Quantum Max Cut on a graph with 14 vertices and 25 edges, with weights

On 14 qubits, hᵢⱼ = (1 − SWAPᵢⱼ)/2 projects on a singlet. Bound the top eigenvalue λ of Σ w hᵢⱼ over the 25 edges:
w = 3 on 11–12, 11–14, 12–13, 12–14, 13–14
w = 2 on 1–14, 6–12
w = 1 on the path 1–2–…–11, 1–9, 2–4, 3–5, 3–13, 4–13, 7–10, 8–10, 8–11

Bounds are rounded outwards (lower ones down, upper ones up). Percentages come from the printed bounds, and the share of λ that the matching achieves is rounded down.

Any state's score bounds λ from below. A maximum cut, {1,3,4,6,8,10,12,14} | {2,5,7,9,11,13}, misses 1–14, 3–4, 6–12, 8–10, 12–14, and scores 28/2 as a product state. Singlets on the matching 1–2, 3–4, 5–6, 7–10, 8–9, 11–12, 13–14 leave 1/4 on the other edges, and score 11 + 26/4 = 17.5.

From above, a star of d edges has Σh ≤ (d+1)/2, so the positive parts of 2⟨h⟩ − 1 form a fractional matching. Its dual, yᵢ + yⱼ ≥ w with y = 3/2 on {11,12,13,14} and 1/2 on {1…10}, gives λ ≤ (37 + 11)/2 = 24.

Squares of Hermitian operators are nonnegative, and expand by h² = h and {hᵢⱼ, hᵢₖ} = (hᵢⱼ + hᵢₖ − hⱼₖ)/2. Images are under the 16 symmetries generated by (8 10), (3 4), (1 6)(2 5)(7 9)(12 14) and (1 6)(2 7)(3 8)(4 10)(5 9)(11 13)(12 14).
  (2 − (h₁,₂ + h₁,₉ + h₁,₁₄))² = 4 − 2(h₁,₂ + h₁,₉ + h₁,₁₄) − 0.5(h₂,₉ + h₂,₁₄ + h₉,₁₄), weight 14, 2 images
  (2 − (h₁,₂ + h₂,₃ + h₂,₄))² = 4 − 2(h₁,₂ + h₂,₃ + h₂,₄) − 0.5(h₁,₃ + h₁,₄ + h₃,₄), weight 22, 4 images
  (2 − (h₂,₃ + h₃,₄ + h₃,₅ + h₃,₁₃))² = 4 − 1.5(h₂,₃ + h₃,₄ + h₃,₅ + h₃,₁₃) − 0.5(h₂,₄ + h₂,₅ + h₂,₁₃ + h₄,₅ + h₄,₁₃ + h₅,₁₃), weight 13, 4 images
  (8 − 3(h₃,₁₃ + h₄,₁₃) − 4(h₁₂,₁₃ + h₁₃,₁₄))² = 64 − 22.5(h₃,₁₃ + h₄,₁₃) − 28(h₁₂,₁₃ + h₁₃,₁₄) − 4.5h₃,₄ − 6(h₃,₁₂ + h₃,₁₄ + h₄,₁₂ + h₄,₁₄) − 8h₁₂,₁₄, weight 2, 2 images
  (10 − 4h₁,₁₄ − 5(h₁₁,₁₄ + h₁₃,₁₄) − 3h₁₂,₁₄)² = 100 − 38h₁,₁₄ − 45(h₁₁,₁₄ + h₁₃,₁₄) − 30h₁₂,₁₄ − 10(h₁,₁₁ + h₁,₁₃) − 6h₁,₁₂ − 7.5(h₁₁,₁₂ + h₁₂,₁₃) − 12.5h₁₁,₁₃, weight 3, 2 images
The weighted sum is ≥ 0, with constant 2×14×4 + 4×22×4 + 4×13×4 + 2×2×64 + 2×3×100 = 1528. Dropping non-edges, each coefficient of −h should reach 71w:
  1–2, 1–9, 5–6, 6–7: 14×2 + 22×2 = 72
  1–14, 6–12: 14×2 + 3×38 = 142
  8 edges like 2–3: 22×2 + 13×1.5 + 13×0.5 = 70, short by 1 each
  3–4, 8–10: 2×22×0.5 + 2×13×1.5 + 2×4.5 = 70, short by 1 each
  3–13, 4–13, 8–11, 10–11: 13×1.5 + 13×0.5 + 2×22.5 = 71
  11–12, 11–14, 12–13, 13–14: 2×28 + 3×7.5 + 3×45 = 213.5
  12–14: 2×2×8 + 2×3×30 = 212, short by 1
Since h ≤ 1, λ ≤ (1528 + 11)/71 < 21.6761.

Diagonalization certifies 19.1974 ≤ λ ≤ 19.1975. Measured from the lower end, the stars are 25% off and these squares 13%. At level k of a hierarchy, a semidefinite program finds the best sum of squares of degree-k polynomials in Paulis or swaps:
  Pauli level 1 (24 moments): λ ≤ 26.0228, 36% off
  swap level 1 (493 moments, 0.2 s): λ ≤ 20.1578, 5.0% off
  Pauli level 2 (493 moments, 0.5 s): λ ≤ 19.6126, 2.2% off

Uncertified ⟨h⟩ at swap level 1 (in brackets, the top eigenstate), for one edge of each symmetry class: 0.60 (0.52) on 1–2, 0.62 (0.45) on 1–14, 0.63 (0.70) on 2–3, 0.15 (0.00) on 3–4, 0.50 (0.28) on 3–13, 0.62 (0.71) on 11–12, 0.18 (0.04) on 12–14. The relaxation puts 7.551 on the 21 pairs within {1…5,13,14}, where a total spin ≥ 1/2 allows (7 − 1)(7 + 3)/8 = 7.5. That constraint with its symmetry images gives 20.1408, closing 2% of the gap.

Total spin 7 scores 0. For each lower total spin S, the top eigenvalue, and its bound from swap level 1 with ⟨hS²⟩ = S(S+1)⟨h⟩ imposed:
  S = 6, irrep [13,1], dimension 14 − 1 = 13: x/2 ≈ 7.196, where x³ − 21x² + 104x − 128 = 0; bound 7.215
  S = 5, irrep [12,2], dimension 91 − 14 = 77: 11.596; bound 11.743
  S = 4, irrep [11,3], dimension 364 − 91 = 273: 13.994; bound 14.689
  S = 3, irrep [10,4], dimension 1001 − 364 = 637: 16.302; bound 17.004
  S = 2, irrep [9,5], dimension 2002 − 1001 = 1001: 17.942; bound 18.671
  S = 1, irrep [8,6], dimension 3003 − 2002 = 1001: 19.197; bound 19.767
  S = 0, irrep [7,7], dimension 3432 − 3003 = 429: 19.159; bound 20.120
Only S = 0 and 1 have bounds reaching λ.

By the printed squares alone, the matching achieves 17.5/21.6761 ≥ 80.7% of λ.